One biased qubit and two modes with transverse coupling

With Pauli matrices X, Y, Z and untruncated oscillators a and b, in units of a's quantum,
H = 0.25X + Z + a†a + 1.5b†b + X(a + a†) + 0.4X(b + b†).
Bound the ground energy E from below, by sums of squares and by constraints on the ground state's moments.

Bounds are rounded outwards (lower ones down, upper ones up). Gaps and percentages come from the printed numbers, unless stated otherwise.

H is real. A Ritz state with up to 12 quanta gives E ≤ −1.62530139, which is S ≈ 0.595 below the uncoupled level at −1.0308. Dropping the squares A†A with A = X + a and 1.5A†A with A = (4/15)X + b leaves −83/75 + 0.25X + Z, so E ≥ −2.1375, a gap of 0.86 S.

Any other squares A†A may be dropped too, if what remains acts on the qubit alone. Letting A combine a, a†, b, b† and qubit operators of the same symmetry gives −1.7014, closing 85% of that gap. Further terms in A, the best pair first, with the runners-up in brackets:
Za and Za†: −1.6592, 93% closed (in their place, the pair with Xa would reach about −1.6803 and that with Zb −1.6940).
iYa and iYa†: −1.6370, 98% closed (in their place, the pair with Xa would reach about −1.6433 and that with Xb −1.6563).

Pruned and rounded, such a certificate is H = R + Σ Qᵢⱼvᵢ†vⱼ, with Q positive semidefinite and given by its lower triangle:
v = (X, iY, a, a†, b, b†, iYa, iYa†, Za, Za†),
Q = [0.62; −0.533, 0.769; 0.309, −0.052, 0.421; 0.031, −0.07, −0.023, 0.01; 0.356, −0.075, −0.008, 0.006, 1.491; 0.044, −0.075, −0.006, 0.008, 0, 0.009; 0.152, −0.275, −0.03, 0.03, −0.03, 0.03, 0.114; −0.152, 0.275, 0.03, −0.03, 0.03, −0.03, −0.113, 0.114; −0.186, 0.357, 0.033, −0.033, 0.033, −0.033, −0.125, 0.125, 0.201; −0.168, 0.303, 0.033, −0.033, 0.033, −0.033, −0.125, 0.125, 0.136, 0.14].
Expanding reproduces H's terms with oscillators, for example:
Xa: 0.309 + 0.031 + 0.357 + 0.303 = 1
Xb: 0.356 + 0.044 = 0.4
a†a: 0.421 + 0.01 + 0.114 + 0.114 + 0.201 + 0.14 = 1
b†b: 1.491 + 0.009 = 1.5
a: −0.275 + 0.275 = 0
iYa: 0.186 − 0.168 + 0.052 − 0.07 = 0
Za: −0.152 + 0.152 = 0
iYb: 0.075 − 0.075 = 0
a²: −0.023 − 0.113 + 0.136 = 0
ab: −0.006 + 0.006 = 0
What remains is R = −1.662, so E ≥ −1.662. This short version closes 93% of the first gap.

Allowing every A that is linear in the oscillators is the same as minimizing ⟨H⟩ over moments of degree 2 with all ⟨A†A⟩ ≥ 0, and gives −1.6344. An eigenstate also has ⟨[H, O]⟩ = 0, which that optimum violates. Of the most violated cases, these four gain most, with shares from unrounded bounds:
[H, Za] = −iY − 0.5iYa − Za − 2i(Ya² + Ya†a) − 0.8i(Yab + Yb†a) has the mean 0.085. Imposed alone, it closes 13% of what is left.
[H, Xa] = −1 − Xa + 2iYa has the mean 0.037. Imposed alone, it closes 9.5% of what is left.
[H, Xa²] = −2a − 2Xa² + 2iYa² has the mean −0.085. Imposed alone, it closes 6.9% of what is left.
[H, iYa] = −Z + 2Xa − iYa − 0.5Za − 2(Za² + Za†a) − 0.8(Zab + Zb†a) has the mean 0.093. Imposed alone, it closes 3.7% of what is left.
A ground state has ⟨O†[H, O]⟩ ≥ 0 as well, since O cannot lower its energy. The cases that limit the fourth moments are
O = a²: ⟨2Xa†²a + 2a†²a²⟩ ≤ 0.
O = ab: ⟨0.4Xa†b†a + Xa†b†b + 2.5a†b†ab⟩ ≤ 0.
O = b²: ⟨0.8Xb†²b + 3b†²b²⟩ ≤ 0.

In the table O runs over the products whose commutator fits the degree, and ⟨Oᵢ†[H, Oⱼ]⟩ is a positive matrix.
constraints | moments | lower bound | gap/S | time
degree 2: squares | 32 | −1.6344 | 0.015 | 8 ms
and [H, O] | 32 | −1.6273 | 0.0034 | 10 ms
and O†[H, O] | 32 | −1.6273 | 0.0034 | 20 ms
degree 4: squares alone | 145 | −1.6344 | 0.015 | 50 ms
and O†[H, O] for O = a², ab, b² | 145 | −1.6264 | 0.0018 | 40 ms
and [H, O] | 145 | −1.62562 | 5.4e-4 | 50 ms
and O†[H, O] | 145 | −1.62530169* | 5.0e-7 | 0.1 s
*Proved, but the solver was too inaccurate to tell whether these constraints give more.
Squares of degree 4 alone gain nothing, as their quartic terms cannot cancel. The solver's residuals are bounded with the ground state's ‖aᵏψ‖ ≤ 1 and ‖bᵏψ‖ ≤ (4/15)ᵏ, which follow from taking those powers for O. Maximizing ⟨H⟩ under the last row's constraints gives E ≤ −1.6253013 with no trial state.

With ⟨H⟩ held below the Ritz bound, the sixth row encloses these moments of the equal mixture of ground states:
moment | first row's optimum (uncertified) | proved
⟨X⟩ | −0.677 | [−0.746, −0.739]
⟨Z⟩ | −0.530 | [−0.527, −0.524]
⟨Xa⟩ | −0.748 | [−0.738, −0.735]
⟨Xb⟩ | −0.209 | [−0.2062, −0.2056]
⟨a²⟩ | 0.748 | [0.735, 0.738]
⟨a†a⟩ | 0.653 | [0.648, 0.653]
⟨b†b⟩ | 0.049 | [0.0484, 0.0489]